Chiral Rabi model with a Stark term and a Kerr term: lowest level of a sector

A doublet (σz = ±1, σ₊ = σ₋† = |↑⟩⟨↓|) couples to untruncated oscillators a and b. In units of a's quantum,
H = a†a + b†b + 0.25σz + 0.25σz a†a + 0.2a†²a² + 1.5(aσ₊ + a†σ₋) + 1.5(b†σ₊ + bσ₋).
Enclose the lowest energy E among the states that H connects to |0,0,↓⟩ (no quanta in a, none in b).

Bounds are rounded outwards (lower ones down, upper ones up). Gaps, misses and percentage errors come from the printed numbers.

aσ₊ annihilates |0,0,↓⟩, and b†σ₊ and a†σ₋ alternately generate |0,0,↓⟩, |0,1,↑⟩, |1,1,↓⟩, |1,2,↑⟩, |2,2,↓⟩, …. In this chain d(n) = ⟨n|H|n⟩ and β(n) = ⟨n−1|H|n⟩², counting sites from 0.
|j,j,↓⟩: d(2j) = j + j − 0.25 − 0.25j + 0.2j(j−1) = 0.2j² + 1.55j − 0.25, β(2j) = 2.25j.
|j,j+1,↑⟩: d(2j+1) = j + (j+1) + 0.25 + 0.25j + 0.2j(j−1) = 0.2j² + 2.05j + 1.25, β(2j+1) = 2.25(j+1).
Thus d = −0.25, 1.25, 1.5, 3.5, 3.65, 6.15, 6.2, 9.2, … and β = 0, 2.25, 2.25, 4.5, 4.5, 6.75, 6.75, 9, ….

For any weight q > 0, a link can lower the energy by at most qψ(n)² + (β/q)ψ(n−1)², by a completed square. So H ≥ diag R, with R(n) = d(n) − q(n) − β(n+1)/q(n+1) and q(0) = 0. The weights q(2j) = 1.5j and q(2j+1) = 1.5(j+1) give
R(2j) = 0.2j² + 1.55j − 0.25 − 1.5j − 1.5 = 0.2j² + 0.05j − 1.75,
R(2j+1) = 0.2j² + 2.05j + 1.25 − 1.5(j+1) − 1.5 = 0.2j² + 0.55j − 1.75.
So R = −1.75, −1.75, −1.5, −1, −0.85, … and E ≥ R(0) = −1.75.

Now keep sites 0 to 6 exact. For the tail, q(2j) = 2j and q(2j+1) = 2(j+1) give
R(2j) = 0.2j² + 1.55j − 0.25 − 2j − 1.125 = 0.2j² − 0.45j − 1.375,
R(2j+1) = 0.2j² + 2.05j + 1.25 − 2(j+1) − 1.125 = 0.2j² + 0.05j − 1.875.
Beyond site 6, R(n) ≥ R(8) = 0.025 ≥ x = −1.584, so there the pivots of H − x, eliminated inwards by p(n) = d(n) − x − β(n+1)/p(n+1), are at least q(n). From q(7) = 8, rounding down:
p(6): 7.784 − 9/8 → 6.659
p(5): 7.734 − 6.75/6.659 → 6.72
p(4): 5.234 − 6.75/6.72 → 4.229
p(3): 5.084 − 4.5/4.229 → 4.019
p(2): 3.084 − 4.5/4.019 → 1.964
p(1): 2.834 − 2.25/1.964 → 1.688
p(0): 1.334 − 2.25/1.688 → 0.001
All are positive, so E ≥ −1.584. The state ψ = (50, −44, 34, −18, 9, −3, 1) has Σψ² = 6007 and Σdψ² = −625 + 2420 + 1734 + 1134 + 295.65 + 55.35 + 6.2 = 5020.2, and the links subtract 2(2200√2.25 + 1496√2.25 + 612√4.5 + 162√4.5 + 27√6.75 + 3√6.75) ≥ 14527.6, so ⟨H⟩ ≤ (5020.2 − 14527.6)/6007 ≤ −1.582.

The coupling lowers the level by S = d(0) − E ≈ 1.33. Each row is a separate certificate, whose pivots keep more digits than the worked ones.
last site kept | lower (pivots) | upper (chain cut there) | gap/S | time
1 | −1.63 (tail) | −1.17 | 0.35 | 5 ms
2 | −1.63 (tail) | −1.42 | 0.16 | 6 ms
4 | −1.585 | −1.573 | 0.0090 | 5 ms
6 | −1.58332 | −1.58303 | 2.2e-4 | 4 ms
8 | −1.5832578 | −1.5832552 | 2.0e-6 | 5 ms
10 | −1.583257062 | −1.583257051 | 8.3e-9 | 5 ms
(tail): set by the least R further out.

The bound −1.75 misses by 13% of S, of which 62% is ⟨R⟩ − R(0) and 38% the dropped squares. Uncertified, ⟨a†a⟩ ≈ 0.275, ⟨b†b⟩ ≈ 0.657 and ⟨σz⟩ ≈ −0.236.

Second-order perturbation theory about site 0 gives −0.25 − 2.25/1.5 ≈ −1.750, which is too low by 13% of S. Fourth order adds (2.25/1.5²)(2.25/1.5 − 2.25/1.75) ≈ 0.214, and the sum, −1.536, is too high by 3.6% of S.

With the couplings scaled by λ, new round weights, and the miss and S taken from each row's upper bound:
λ | bound from the least R | E | its miss/S
0.25 | −0.343750 | [−0.342921, −0.342920] | 0.89%
0.5 | −0.6250 | [−0.6123, −0.6122] | 3.5%
1.5 | −3.250 | [−2.996, −2.995] | 9.3%
2 | −5.100 | [−4.766, −4.765] | 7.4%
3 | −9.600 | [−9.176, −9.175] | 4.8%